Comparing six minima of two electrons on charges 1, 1, 1/2 and 1/2

Two electrons move in the continuum around fixed charges 1, 1, 1/2 and 1/2. In atomic units Ĥ has their kinetic energy and all Coulomb energies, including C/R among the centres. E(R) is the lowest level of the symmetry named:
(a) X(1), X(2), X(3) and X(4) lie on a line in that order, with spacing R, with charges (1, 1, 1/2, 1/2): ¹Σ⁺ (totally symmetric) of C∞v
(b) X(1), X(2), X(3) and X(4) lie on a line in that order, with spacing R, with charges (1, 1/2, 1, 1/2): ¹Σ⁺ (totally symmetric) of C∞v
(c) X(1), X(2), X(3) and X(4) lie on a line in that order, with spacing R, with charges (1/2, 1, 1, 1/2): ¹Σg⁺ (totally symmetric) of D∞h
(d) X(1), X(2), X(3) and X(4) go round a square of side R, with charges (1, 1/2, 1, 1/2): ¹Ag of D2h
(e) X(1), X(2), X(3) and X(4) go round a rhombus of side R, whose angle at X(1) is 60°, with charges (1, 1/2, 1, 1/2): ¹Ag of D2h
(f) X(1), X(2), X(3) and X(4) go round a rhombus of side R, whose angle at X(1) is 60°, with charges (1/2, 1, 1/2, 1): ¹Ag of D2h
How do their minima over R compare?

Bounds are rounded outwards (lower ones down, upper ones up). Differences between minima and their percentages come from the printed bounds.

At sizes chosen from an uncertified scan of each curve, correlated Gaussians give upper bounds. Lower bounds come from Bazley's projection of the repulsion, or from Temple's inequality weighted by the inverse kinetic energy, with Bazley's bound on the next level of the same symmetry. Near each minimum:

curve | C | enclosures of E at sizes R
(a) | (1/4)/1 + (1/2)/1 + 1/1 + 2·(1/2)/2 + (1/2)/3 ≈ 2.417 | [−1.0462922, −1.0462636] at 1.728, [−1.0463444, −1.0463151] at 1.75, [−1.0462915, −1.0462660] at 1.77
(b) | 3·(1/2)/1 + (1/4)/2 + 1/2 + (1/2)/3 ≈ 2.292 | [−0.9775919, −0.9775507] at 1.9, [−0.9776806, −0.9776349] at 1.95, [−0.9776040, −0.9775565] at 2.01
(c) | 2·(1/2)/1 + 1/1 + 2·(1/2)/2 + (1/4)/3 ≈ 2.583 | [−1.07160577, −1.07160398] at 1.8265, [−1.07160923, −1.07160738] at 1.83, [−1.07160620, −1.07160422] at 1.8395
(d) | 4·(1/2)/1 + (1/4)/1.414 + 1/1.414 ≈ 2.884 | [−1.04861095, −1.04860939] at 1.763, [−1.04861427, −1.04861260] at 1.77, [−1.04861116, −1.04860944] at 1.7735
(e) | (1/4)/1 + 4·(1/2)/1 + 1/1.732 ≈ 2.827 | [−1.01253912, −1.01253743] at 1.805, [−1.01254297, −1.01254128] at 1.82, [−1.01253801, −1.01253632] at 1.823
(f) | 4·(1/2)/1 + 1/1 + (1/4)/1.732 ≈ 3.144 | [−1.10127767, −1.10127643] at 1.8925, [−1.10128157, −1.10127976] at 1.9, [−1.10127787, −1.10127653] at 1.9035

Scaling lengths by R turns R²Ĥ into a kinetic energy plus R times a fixed potential, so R²E is concave and lies above its chords. The chords through those sizes bound the minimum, and chords through further ones, which are not listed, show that E is higher in the rest of the range given. Where that range is open at one end or both, bounds without the electrons' repulsion cover what remains. A minimum over less than all R may be only local.

curve | sizes solved | range | R at the minimum | minimum | above (f)
(a) | 17 | R ≤ 9 | 1.728 to 1.77 | [−1.046365, −1.0463151] | [0.05491476, 0.0549691] (±0.049%)
(b) | 21 | R ≤ 3.9 | 1.9 to 2.01 | [−0.977868, −0.9776349] | [0.12341176, 0.1236493] (±0.096%)
(c) | 20 | all R | 1.8265 to 1.8395 | [−1.0716150, −1.07160738] | [0.02966476, 0.02967682] (±0.020%)
(d) | 19 | R ≤ 8.5 | 1.763 to 1.7735 | [−1.0486169, −1.04861260] | [0.05266286, 0.05267160] (±0.0083%)
(e) | 19 | R ≤ 7.5 | 1.805 to 1.823 | [−1.0125585, −1.01254128] | [0.08872126, 0.08874292] (±0.012%)
(f) | 16 | all R | 1.8925 to 1.9035 | [−1.1012842, −1.10127976] | —

The minima are ordered (f) < (c) < (d) < (a) < (e) < (b). At R = 1.9, (f) is at least 0.02966476 below each of the others anywhere in its range. Nothing is proved about other shapes.